A lower bound from overlapping impurity models for a 16-site piece of the square lattice in the attractive Hubbard model

The sites, with one orbital each, lie on a square grid:

 1   2
 3   4   5   6   7   8
 9  10      11  12  13  14
                15  16

The 20 nearest-neighbour bonds are 1–2, 3–4–5–6–7–8, 9–10, 11–12–13–14, 15–16, 1–3, 2–4, 3–9, 4–10, 6–11, 7–12, 8–13, 12–15 and 13–16. The Hamiltonian is H = −Σ tᵢⱼhᵢⱼ + U Σ nᵢ↑nᵢ↓, where hᵢⱼ = Σσ (c†ᵢσ cⱼσ + h.c.) hops along a bond. The hopping tᵢⱼ is −0.2 on the diagonals 1–4, 2–3, 2–5, 3–10, 4–9, 5–10, 5–11, 6–12, 7–11, 7–13, 8–12, 8–14, 11–15, 12–16, 13–15 and 14–16, and 1 on the other bonds, with U = −2.

We bound E₀, the lowest energy of this finite lattice model with 15 electrons, by writing H as small impurity models plus free electrons.

Bounds are rounded outwards (lower ones down, upper ones up, after a tiny safety margin that can shift even round values). Gaps and their percentages come from the printed numbers.

The one-electron levels are −2.386, −2.215, −1.644, −1.034, −1, −0.973, −0.752, −0.569, −0.144, 0.148, 0.746, 1, 1.006, 1.770, 2.860 and 3.186, so 15 free electrons leave an open shell, with one in the orbital at −0.569. The best determinant found gives −27.862 and a matrix-product state of bond dimension 320 gives E₀ ≤ −28.787. The difference, 0.925, serves as the correlation energy.

Let P be the spin-summed density matrix of free electrons at a temperature τ. For τ = 0.5, the best of seven tried for single sites, the chemical potential is −0.34 and the occupations, each rounded from its full value, are 1.97, 1.95, 1.86, 1.60, 1.58, 1.56, 1.39, 1.23, 0.81, 0.55, 0.21, 0.13 (×2), 0.03 and under 0.01 (×2). In P, site i is tied to just one other orbital, its bath fᵢ ∝ Σ Pᵢⱼcⱼ over j ≠ i. Since −2n↑n↓ = −(n − 1)² − (n − 1), we take from H, for each site, the two-orbital piece −(nᵢ − 1)² − vΣσ(c†ᵢσfᵢσ + h.c.) + a(nᵢ − 1) + b(Σσ f†ᵢσfᵢσ − 1), with fᵢ normalized. What remains has no interaction, and the lowest energies of all the parts add up to a lower bound, although the fᵢ overlap. A piece's lowest energy is taken over all electron numbers. Below, fᵢ is row i of 100P, rounded and without its smallest entries, for the first of the equivalent sites; v, a and b are tuned; and the slack is the piece's mean in the symmetry-averaged trial state less its bound.

sites | fᵢ ∝ | v | a | b | energy ≥ | slack
1, 9 | 53c₂ + 49c₃ − 20c₁₀ − 13c₅ + 6c₉ | 0.5 | 0.25 | 0.26 | −1.6182 | 0.081
2, 10 | 53c₁ + 42c₄ − 20c₉ − 7c₅ + 7c₁₀ − 6c₆ | 0.42 | 0.25 | 0.23 | −1.4801 | 0.104
3 | 49c₁ + 49c₉ + 27c₄ + 8c₅ | 0.35 | 0.19 | 0.18 | −1.3701 | 0.125
4 | 49c₅ + 42c₂ + 42c₁₀ + 27c₃ − 6c₁₁ + 5c₆ − 5c₇ | 0.43 | 0.21 | 0.24 | −1.4962 | 0.135
5 | 52c₆ + 49c₄ − 13c₁ − 13c₉ − 12c₁₂ + 8c₃ − 7c₂ − 7c₁₀ + 6c₇ − 5c₁₁ + 5c₁₆ − 4c₈ + 3c₁₄ | 0.46 | 0.29 | 0.24 | −1.5505 | 0.095
6 | 52c₅ + 45c₁₁ + 41c₇ − 10c₁₃ − 9c₁₅ − 6c₂ − 6c₁₀ + 5c₄ + 5c₈ − 3c₁₄ | 0.44 | 0.26 | 0.26 | −1.5201 | 0.124
7 | 52c₈ + 41c₆ + 34c₁₂ − 14c₁₆ − 13c₁₄ + 7c₁₅ + 6c₅ − 5c₄ | 0.39 | 0.21 | 0.22 | −1.4301 | 0.120
8 | 52c₇ + 43c₁₃ − 18c₁₁ − 16c₁₅ + 8c₁₆ + 5c₆ − 5c₁₄ − 4c₅ − 3c₁₂ | 0.47 | 0.29 | 0.28 | −1.5701 | 0.075
11 | 46c₁₂ + 45c₆ − 18c₈ − 10c₁₆ − 7c₁₅ − 6c₄ − 5c₅ + 5c₁₃ | 0.39 | 0.2 | 0.2 | −1.4265 | 0.090
12 | 46c₁₁ + 45c₁₅ + 34c₇ + 28c₁₃ − 12c₅ + 8c₁₄ − 3c₈ | 0.43 | 0.16 | 0.19 | −1.4962 | 0.133
13 | 54c₁₄ + 43c₈ + 41c₁₆ + 28c₁₂ − 10c₆ + 5c₁₁ | 0.5 | 0.12 | 0.2 | −1.6255 | 0.102
14 | 54c₁₃ − 15c₁₅ − 13c₇ + 8c₁₂ − 6c₁₆ − 5c₈ + 3c₅ − 3c₆ | 0.33 | 0.27 | 0.11 | −1.3822 | 0.048
15 | 54c₁₆ + 45c₁₂ − 16c₈ − 15c₁₄ − 9c₆ + 7c₇ − 7c₁₁ | 0.49 | 0.19 | 0.22 | −1.6013 | 0.081
16 | 54c₁₅ + 41c₁₃ − 14c₇ − 10c₁₁ + 8c₈ − 6c₁₄ + 5c₅ | 0.41 | 0.25 | 0.22 | −1.4701 | 0.102

The 16 pieces add up to at least −24.1355. H's one-body matrix less theirs has eigenvalues e = −1.8365, −1.7030, −1.1541, −0.6719, −0.6213, −0.6178, −0.5253, −0.5223, −0.5221, −0.5218, −0.5216, −0.5073, −0.4426, 0.1656, 1.2146 and 1.6073, and the remainder is Σ e(n − 1) over those orbitals, plus (U/2)(15 − 16) = 1. With 15 electrons Σ e(n − 1) is at least −7.603, so E₀ ≥ 1 − 7.603 − 24.1355 = −30.7385. The 16 pieces' slacks add up to 1.600, which is 82% of the 1.9515 between this and the upper bound.

With P unrounded, τ sets how far the baths reach. A piece can also be a bond with its baths (orthogonalized to it and each other), any one-body terms and tuned shares of U. Each bound is found and verified in about 0.4 s for sites and 2.1 s for bonds, and gaps are shares of the correlation energy.

τ | neighbours' share of Σ Pᵢⱼ², i ≠ j | E₀ ≥ from 16 sites | gap | E₀ ≥ from 20 bonds | gap
0.1 | 81% | −31.301 | 272% | −30.216 | 154%
0.2 | 84% | −31.056 | 245% | −30.061 | 138%
0.3 | 88% | −30.827 | 221% | −29.938 | 124%
0.5 | 92% | −30.685 | 205% | −29.848 | 115%
0.7 | 95% | −30.749 | 212% | −29.846 | 114%
1 | 97% | −30.935 | 232% | −29.878 | 118%
2 | 98% | −31.234 | 265% | −30.014 | 133%

Without baths, the bounds and gaps are −35.576 (734%) for sites, −33.806 (543%) for bonds and −32.211 (370%) for triples. At best, −29.846 ≤ E₀ ≤ −28.787. At other U, the best of those temperatures give:

U | best determinant | E₀ ≤ | τ | E₀ ≥ from sites | gap | τ | E₀ ≥ from bonds | gap
−0.5 | −22.337 | −22.406 | 0.2 | −22.801 | 572% | 0.2 | −22.633 | 329%
−1 | −24.115 | −24.386 | 0.3 | −25.278 | 329% | 0.3 | −24.885 | 184%
−4 | −37.505 | −39.164 | 1 | −42.556 | 204% | 1 | −41.037 | 113%
−8 | −61.998 | −63.645 | 2 | −68.573 | 299% | 2 | −66.829 | 193%